An electron in a hard sphere with an electric field

In atomic units and without spin, H = ½p² + 6z in the continuum ball r < 1, with ψ = 0 at its wall. Enclose E, the lowest level with L_z = 1. Levels are counted within that sector.

Bounds are rounded outwards (lower ones and floors down, upper ones up). Gaps come from the printed numbers.

Split off U = 6z, which is at least −6 in the ball. The rest separates, and local energies bound its first levels:
level | orbital | at least | with U = −6
1 | 2p | 10.09 | 4.09
2 | 3d | 16.60 | 10.60
3 | 4f | 24.41 | 18.41

Try f = r(1 − r)Y(1, 1), where Y(ℓ, m) are normalized spherical harmonics with Condon–Shortley signs.
  zY(1, 1) = r[(√5/5)Y(2, 1)], and ⟨r⟩ = 5/8.
With ⟨½p²⟩ = 21/2, E ≤ 10.5, and the variance is 32.75. Temple's bound E ≥ ⟨H⟩ − variance/(ρ − ⟨H⟩) needs a floor ρ under level 2 but above ⟨H⟩, and 10.60 is one.

To raise it, replace U by sU − 6(1 − s), so that every level rises with s. A floor ρ for one level then stays valid at larger s. There, each negative root of (H − ρ)v = μ(H − ρ)²v in a basis gives a floor ρ + 1/μ for one of the levels below (Lehmann). With 105 polynomials, and each s chosen beforehand from their Ritz values:
s | floor used | new floors, from level 1 | seconds, given the matrices
1 | 18.41 for level 3 | 9.69, 16.51 | 0.004
With ρ = 16.51 as the floor for level 2, the single function f gives E ≥ 10.500 − 32.75/6.01 ≥ 5.0. Four orthogonal functions, each normalized, do better:
function | row of H | row of H² | coefficient
r(1 − r)Y(1, 1) | 10.5000, 2.7111, 1.7321, 0 | 143.000, 218.281, 51.962, 18.803 | 30
r(1 − r)(r − 5/8)Y(1, 1) | 2.7111, 32.7000, 0.8050, 1.4830 | 218.281, 1598.847, 56.349, 136.912 | −5
r²(1 − r)Y(2, 1) | 1.7321, 0.8050, 18.0000, 6.5137 | 51.962, 56.349, 461.455, 805.333 | −3
r²(1 − r)(r − 7/10)Y(2, 1) | 0, 1.4830, 6.5137, 48.1905 | 18.803, 136.912, 805.333, 3993.363 | 1
That mixture has ⟨H⟩ ≈ 9322.8203/935 ≈ 9.9709, ⟨H²⟩ ≈ 98597.705/935 ≈ 105.452 and variance 6.03, so 9.04 ≤ E ≤ 9.98.

Lehmann's lower bound is Temple's for the best mixture. Here it and Ritz's upper bound use polynomials in r, x, y and z that vanish at the wall, and Δ ≈ 6.83 is the distance to level 2.
degree | functions | Lehmann from 10.60 | Lehmann from 16.51 | Ritz | gap/Δ | seconds, given the matrices
2 | 1 | −318 | 5.0 | 10.6 | 0.82 | 0.005
3 | 3 | −1 | 9.09 | 9.85 | 0.11 | 0.004
4 | 6 | 9.12 | 9.649 | 9.699 | 0.0073 | 0.005
5 | 10 | 9.604 | 9.6870 | 9.6916 | 6.7e-4 | 0.006
6 | 15 | 9.6872 | 9.69078 | 9.69104 | 3.8e-5 | 0.009
8 | 28 | 9.6910068 | 9.69101281 | 9.69101372 | 1.3e-7 | 0.006

The best function has ⟨z⟩ ≈ −0.132 (f has 0), and its largest weights are 0.9418 on Y(1, 1), 0.0572 on Y(2, 1), 9.9e-4 on Y(3, 1) and 7.4e-6 on Y(4, 1) (uncertified).

Scaling the applied field:
factor | steps in s | level 2's floor before | after | lower | upper
0.1 | 0 | 16.00 | 16.00 | 10.0912 | 10.0913
0.3 | 1 | 14.80 | 16.60 | 10.0583 | 10.0584
0.7 | 1 | 12.40 | 16.56 | 9.8952 | 9.8953
1 | 1 | 10.60 | 16.51 | 9.6910 | 9.6911
1.3 | 1 | 8.80 | 16.07 | 9.4205 | 9.4206